Two electrons in a prolate quantum dot

Two electrons in a trap with frequencies 1.2, 1.2 and 1 have the relative Hamiltonian H = p² + ¼[1.44(x² + y²) + z²] + λ/r on ℝ³, in oscillator units, with λ = 6. E₁ ≤ E₂ ≤ … are its triplet levels that are even in z, with angular momentum 3 about that axis.

Bounds, including ρ, are rounded outwards (lower ones down, upper ones up). Gaps come from the printed numbers.

At λ = 0, the levels (i + ½) + 1.2(j + 1), with i even and j = 3, 5, …, begin with 5.3 at (0, 3), 7.3 at (2, 3), 7.7 at (0, 5), 9.3 at (4, 3), 9.7 at (2, 5), 10.1 at (0, 7) and 11.3 at (6, 3). The tangent 6/r ≥ 9/3.04 − 3r²/3.04³ takes 0.4271 off each squared trap frequency, leaving modes 0.7569 and 1.0064. So E₁ ≥ 7.364 from 2.9605 + 0.5 × 0.7569 + 4 × 1.0064 and E₂ ≥ 8.878 from 2.9605 + 2.5 × 0.7569 + 4 × 1.0064.

Trial functions are rᵏ Y(l, m = 3) exp(−0.275r²), with θ the angle from the z axis and |l| ≤ k ≤ D. H sends rᵏ to [l(l + 1) − k(k + 1)]rᵏ⁻² + λrᵏ⁻¹ + (1.1k + 1.65)rᵏ + (0.0575 − 0.11 cos²θ)rᵏ⁺², and between l = 3, 5 and 7, cos²θ has diagonal 1/9, 41/117, 93/221 and couplings √(16/891) and √(72/1859).

Levels rise with λ, and if Eₙ₊₁ ≥ ρ, a state with mean η < ρ and variance σ² proves Eₙ ≥ η − σ²/(ρ − η). So start from E₇ ≥ 11.3, and raise λ while the Ritz value of E₆ (D = 28) stays under that.
λ | Ritz values just below η | η − σ²/(ρ − η) | from here on
3.4 | 8.36, 8.92, 10.24, 10.69 | 11.2582 − (7.3×10⁻²⁴)/(11.3 − 11.2582) | E₆ ≥ 11.258
5.2 | 7.25, 8.90, 9.54, 10.72 | 11.1999 − (3.9×10⁻²²)/(11.258 − 11.1999) | E₅ ≥ 11.199
6 | 7.54, 9.13, 9.82 | 10.9312 − (1.9×10⁻²¹)/(11.199 − 10.9312) | E₄ ≥ 10.931

At λ = 6, take ρ = 10.931. On the lowest three Ritz vectors, each negative eigenvalue μ of H − ρ against (H − ρ)² gives one of Lehmann's lower bounds ρ + 1/μ, from E₃ down. E₁'s gap is relative to its Coulomb shift 2.24.
D | functions | E₃ | E₂ | E₁ | σ² for E₁ | gap | time
6 | 6 | [9.797, 9.823] | [9.127, 9.178] | [7.53534, 7.53558] | 0.00078 | 0.011% | 7 ms
8 | 12 | [9.81574, 9.81610] | [9.1304, 9.1328] | [7.5353601, 7.5353634] | 1.1×10⁻⁵ | 0.00015% | 10 ms
12 | 30 | [9.816019474, 9.816019506] | [9.13167757, 9.13167809] | [7.535361397, 7.535361398] | 7.1×10⁻¹⁰ | 4.5×10⁻⁸% | 20 ms
For E₁ alone, ρ = 8.878 would have served too. E₁'s trial state has weights 0.9915, 0.0085 in l = 3, 5, and under 0.0001 in each other l.